Temple and Schur bounds for Fe₄Co as a sulfide-bridged cubane with a dangling site

Sites 1, 5 are Fe³⁺ (s = 5/2); sites 2, 3 are Fe²⁺ (s = 2); site 4 is Co²⁺ (s = 3/2). H = Σ J Sᵢ·Sⱼ over 7 bonds (model values, cm⁻¹):
J = 250 on 1–2, 1–3
J = 150 on 1–4, 2–3, 3–4, 4–5
J = 100 on 2–4
Bound E(S), the lowest energy of total spin S, and find the ground state's spin.

Bounds are rounded outwards (lower ones down, upper ones up), and the squared elements w and the terms of Schur's sum are rounded up. Errors and differences come from the printed numbers.

With S(…) summing spins, H is H₀ = 150 S₂·S₃ + 250 S₁·S(2,3) + 150 S(1,2,3,5)·S₄ plus V = −50 S₂·S₄. If S(2,3), S(1,2,3) and S(1,2,3,5) have spins a, b and c, H₀ has Kambe's levels ε = −50 a(a+1) + 125 b(b+1) − 75 c(c+1) + 75 S(S+1) − 2275. Also −50 S₂·S₄ ≥ −50×2×(3/2) = −150.

By Weyl, a sector's nth level is at least its nth ε − 150; ρ is this bound for n = 2. Its first Kambe state has ⟨H⟩ = η ≥ E, where each bond of V adds J × projection factors × the dot product of the groups it joins. V's squared elements w to other states follow from 6j symbols, and only nonzero ones are listed. Temple gives E ≥ η − Σw/(ρ − η) if η < ρ. The Schur complement gives E ≥ L if L < ρ and Σ w/(ε − 150 − L) ≤ η − L.

S = 5/2, 70 multiplets: (a, b, c) = (4, 3/2, 4) at ε = −3650, (3, 3/2, 4) at −3250, (4, 3/2, 3) at −3050, (3, 1/2, 3) at −3025, …
  η = −3650 − 50×(3/8)×(−15/2) = −3509.375, and ρ = −3400.
  To (3, 3/2, 4) at −3250: w = 50²×1215/1792 < 1696
  To (4, 3/2, 3) at −3050: w = 50²×2025/1792 < 2826
  To (3, 1/2, 3) at −3025: w = 50²×1215/1568 < 1938
  To (4, 5/2, 4) at −3025: w = 50²×75/128 < 1465
  To (3, 3/2, 3) at −2650: w = 50²×1215/12544 < 242.2
  To (3, 5/2, 4) at −2625: w = 50²×15/896 < 41.86
  To (4, 5/2, 3) at −2425: w = 50²×25/896 < 69.76
  To (3, 5/2, 3) at −2025: w = 50²×5/6272 < 1.993
  Temple: E ≥ −3509.375 − 8280.813/109.375 ≥ −3585.1.
  Schur: L = −3539.7 works, as 1696/139.7 + 2826/339.7 + 1938/364.7 + 1465/364.7 + 242.2/739.7 + 41.86/764.7 + 69.76/964.7 + 1.993/1364.7 ≤ 12.15 + 8.32 + 5.32 + 4.02 + 0.33 + 0.06 + 0.08 + 0.01 = 30.29 ≤ 30.325.

S = 3/2, 56 multiplets: (a, b, c) = (4, 3/2, 3) at ε = −3425, (3, 1/2, 3) at −3400, (2, 1/2, 3) at −3100, (3, 3/2, 3) at −3025, …
  η = −3425 − 50×(7/24)×(−6) = −3337.5, and ρ = −3550.
  To (3, 1/2, 3) at −3400: w = 50²×15/14 < 2678.6
  To (3, 3/2, 3) at −3025: w = 50²×21/80 = 656.25
  To (4, 3/2, 2) at −2975: w = 50²×8/5 = 4000
  To (3, 1/2, 2) at −2950: w = 50²×3/10 = 750
  To (4, 5/2, 3) at −2800: w = 50²×9/8 = 2812.5
  To (3, 3/2, 2) at −2575: w = 50²×24/175 < 342.86
  To (3, 5/2, 3) at −2400: w = 50²×9/280 < 80.358
  To (4, 5/2, 2) at −2350: w = 50²×3/40 = 187.5
  To (3, 5/2, 2) at −1950: w = 50²×3/1400 < 5.3572
  Temple fails, as η ≥ ρ.
  Schur: L = −3562.9 works, as 2678.6/12.9 + 656.25/387.9 + 4000/437.9 + 750/462.9 + 2812.5/612.9 + 342.86/837.9 + 80.358/1012.9 + 187.5/1062.9 + 5.3572/1462.9 ≤ 207.644 + 1.692 + 9.135 + 1.621 + 4.589 + 0.41 + 0.08 + 0.177 + 0.004 = 225.352 ≤ 225.4.

S = 1/2, 31 multiplets: (a, b, c) = (4, 3/2, 2) at ε = −3200, (3, 1/2, 2) at −3175, (4, 3/2, 1) at −2900, (2, 1/2, 2) at −2875, …
  η = −3200 − 50×(1/12)×(−9/2) = −3181.25, and ρ = −3325.
  To (3, 1/2, 2) at −3175: w = 50²×27/16 < 4219
  To (4, 3/2, 1) at −2900: w = 50²×63/64 < 2461
  To (3, 3/2, 2) at −2800: w = 50²×27/2240 < 30.14
  To (4, 5/2, 2) at −2575: w = 50²×27/16 < 4219
  To (3, 3/2, 1) at −2500: w = 50²×27/320 < 211
  To (4, 5/2, 1) at −2275: w = 50²×3/32 < 234.4
  To (3, 5/2, 2) at −2175: w = 50²×27/560 < 120.6
  To (3, 5/2, 1) at −1875: w = 50²×3/1120 < 6.697
  Temple fails, as η ≥ ρ.
  Schur: L = −3352.2 works, as 4219/27.2 + 2461/302.2 + 30.14/402.2 + 4219/627.2 + 211/702.2 + 234.4/927.2 + 120.6/1027.2 + 6.697/1327.2 ≤ 155.12 + 8.15 + 0.08 + 6.73 + 0.31 + 0.26 + 0.12 + 0.01 = 170.78 ≤ 170.95. Weyl's −3350 is better.

S = 7/2, 72 multiplets: (a, b, c) = (4, 5/2, 5) at ε = −3250, (4, 3/2, 4) at −3125, (3, 5/2, 5) at −2850, (3, 3/2, 4) at −2725, …
  η = −3250 − 50×(2/7)×(−9) = −21850/7, between −3121.43 and −3121.42, and ρ = −3275.
  To (4, 3/2, 4) at −3125: w = 50²×77/72 < 2674
  To (3, 5/2, 5) at −2850: w = 50²×1296/1715 < 1890
  To (3, 3/2, 4) at −2725: w = 50²×33/40 = 2062.5
  To (4, 5/2, 4) at −2500: w = 50²×11/21 < 1310
  To (4, 7/2, 5) at −2375: w = 50²×297/784 < 947.1
  To (3, 5/2, 4) at −2100: w = 50²×44/735 < 149.7
  To (3, 7/2, 5) at −1975: w = 50²×243/27440 < 22.14
  To (4, 7/2, 4) at −1625: w = 50²×11/1008 < 27.29
  To (3, 7/2, 4) at −1225: w = 50²×1/3920 < 0.6378
  Temple fails, as η ≥ ρ.
  Schur: L = −3292.2 works, as 2674/17.2 + 1890/292.2 + 2062.5/417.2 + 1310/642.2 + 947.1/767.2 + 149.7/1042.2 + 22.14/1167.2 + 27.29/1517.2 + 0.6378/1917.2 ≤ 155.47 + 6.47 + 4.95 + 2.04 + 1.24 + 0.15 + 0.02 + 0.02 + 0.01 = 170.37 ≤ 170.77.

Diagonalization certifies −3528.665 ≤ E(5/2) ≤ −3528.664. Errors from that upper end, relative to η − E ≈ −3509.375 + 3528.664 = 19.289, with Schur and Ritz keeping the lowest Kambe states exactly:
  Weyl: ≥ −3800 (1407%)
  Temple: ≥ −3585.1 (293%)
  1 state: ≥ −3539.7 (57%), ≤ −3509.375 (100%)
  2 states: ≥ −3534.8 (32%), ≤ −3514.5 (73%)
  3 states: ≥ −3534.1 (28%), ≤ −3519.4 (48%)
  5 states: ≥ −3528.77 (0.55%), ≤ −3528.16 (2.6%)
  9 states: ≥ −3528.706 (0.22%), ≤ −3528.39 (1.4%)
  16 states: ≥ −3528.675 (0.057%), ≤ −3528.584 (0.41%)

For other spins Weyl gives E(9/2) ≥ −2750 from (4, 7/2, 6), E(11/2) ≥ −1925 from (4, 7/2, 6), E(13/2) ≥ −950 from (4, 7/2, 6), and no less for the rest. That leaves S = 3/2 and 5/2 open. With every sector diagonalized, E(5/2) ≤ −3528.664 and any other spin has E ≥ −3419.37, so 5/2 is lowest, by at least 109.294 cm⁻¹.